31 + 4 unequal charges on the sphere S³ with the long-range repulsion −r

35 classical particles lie on the unit sphere in ℝ⁴: 31 of kind A with charge q = 1 and 4 of kind B with charge q = 2. A pair at chord distance r has the energy qq′ times −r. Enclose the lowest total energy E₀.

Bounds are rounded outwards (lower ones down, upper ones up). Unless stated otherwise, gaps come from the printed bounds.

With t = x·y = 1 − r²/2, two unit charges have f(t) = −(2 − 2t)^(1/2). The zonal polynomials of S³ are P₁ = t, P₂ = (4t² − 1)/3, P₃ = 2t³ − t, P₄ = (16t⁴ − 12t² + 1)/5, … By the addition theorem, Σ_ij z_i z_j P_k(t_ij) ≥ 0 for any weights z.

First take z = q. Then any h = Σ c_k P_k ≤ f with c₁, c₂, … ≥ 0 gives E₀ ≥ [1521c₀ − 47h(1)]/2, as Σq = 39 and Σq² = 47. That is the Delsarte–Yudin problem for M = 1521/47 ≈ 32.362 equal particles. If their low multipoles vanished, a particle's partners would have Σ t^j = M⟨t^j⟩ − 1, with the uniform average ⟨t^j⟩, that is −1, 7.0904, −1, 3.0452, −1, 1.5283, … The best h of degree m touches f at the nodes t of their Gauss or Radau rule, with weights w, and proves 23.5 Σ w f. The table uses the unrounded t and w.
m | t (w) | f(t) | lower bound
1 | −0.032 (31.36) | −1.437 | −1058.8
2 | −1 (6.07), 0.201 (25.29) | −2.000, −1.264 | −1036.87
3 | −0.530 (14.92), 0.420 (16.44) | −1.749, −1.077 | −1029.45
4 | −1 (2.03), −0.332 (16.41), 0.501 (12.92) | −2.000, −1.632, −0.9985 | −1028.066
5 | −0.751 (6.47), −0.131 (14.52), 0.555 (10.37) | −1.871, −1.504, −0.9435 | −1027.597
6 | −1 (0.45), −0.693 (6.96), −0.099 (13.87), 0.560 (10.08) | −2.000, −1.840, −1.483, −0.9376 | −1027.570

A single h touches f at the same t for all pairs, whatever their charges. Instead give pairs of the kinds a and b their own h_ab = c_ab + Σ G_k[a, b] P_k ≤ f. If the matrices G_k are positive semidefinite, each multipole term T_k = ½ Σ_ij q_i q_j G_k[a_i, a_j] P_k(t_ij) is nonnegative, and E is a constant plus Σ_pairs qq′(f − h_ab) + Σ T_k. A certificate of degree 4, checked in interval arithmetic, is
h_AA = −1.362715 + 0.76324 P₁ + 0.16899 P₂ + 0.06135 P₃ + 0.0183 P₄
h_AB = −1.363514 + 0.75887 P₁ + 0.1627 P₂ + 0.0538 P₃ + 0.01347 P₄
h_BB = −1.364652 + 0.75453 P₁ + 0.15665 P₂ + 0.04739 P₃ + 0.00992 P₄
The G_k pass an exact positivity test, with determinants 3.8×10⁻⁶, 9.9×10⁻⁷, 1.3×10⁻⁵, 9.5×10⁻⁸. The constant is qq′c_ab for each pair, less ½q² Σ_k G_k[a, a] for each particle:
E₀ ≥ 465 × (−1.362715) + 248 × (−1.363514) + 24 × (−1.364652) − 15.5 × 1.01188 − 8 × 0.96849 = −1027.997655.

Semidefinite programs give the best certificates. The middle columns are the dual optimum's nearest shell with at least 0.05 partners, as t (partners), and are uncertified.
degree | A around A | A around B | B around B | lower bound | seconds
1 | −0.021 (30) | −0.049 (31) | −0.078 (3) | −1058.8 | 0.07
2 | 0.218 (24.39) | 0.174 (24.07) | 0.128 (3) | −1036.83 | 0.1
4 | 0.537 (12.2) | 0.438 (12.7) | 0.348 (2.17) | −1027.994 | 0.2
5 | 0.603 (9.37) | 0.462 (11.12) | 0.355 (2.39) | −1027.496 | 0.3
7 | 0.612 (9) | 0.486 (8.84) | 0.385 (3) | −1027.4210 | 0.3
12 | 0.615 (8.86) | 0.484 (8.81) | 0.389 (3) | −1027.4159 | 0.5
20 | 0.615 (8.86) | 0.484 (8.8) | 0.389 (3) | −1027.4158 | 0.95

The best of 800 numerical descents has its nearest pairs in these ranges (up to four in a row).
pairs | t (partners) | energy of all such pairs
A around A | 0.69 to 0.44 (8.84), 0.34 to −0.27 (13.03), −0.38 to −0.61 (4.26), −0.67 to −0.82 (3.23) | −635.39976
A around B | 0.55 to 0.44 (8.5), 0.19 (0.75), −0.04 to −0.38 (14.75), −0.62 to −0.63 (2.25) | −364.97950
B around B | 0.37 to 0.36 (3) | −26.98916
So −1027.4158 ≤ E₀ ≤ −1027.3684. Relative to the correlation energy (the 26.43 saved over random positions), the gap is 0.76% with a single h of degree 6, and with matrices 119% at degree 1, 36% at 2, 2.4% at 4, 0.48% at 5, 0.20% at 7, 0.18% at 12 and 0.18% at 20.

From unrounded values, the last gap comes from f − h on AA pairs (31%), T₇ (16%), T₆ (15%), T₅ (9%) and other terms, each no larger (29% in all). In the degree-20 certificate, the top eigenvectors of G₁, G₂, …, times the charges, weight a B 1.98, 1.89, 1.66, 1.27 times as much as an A, against the charge ratio 2.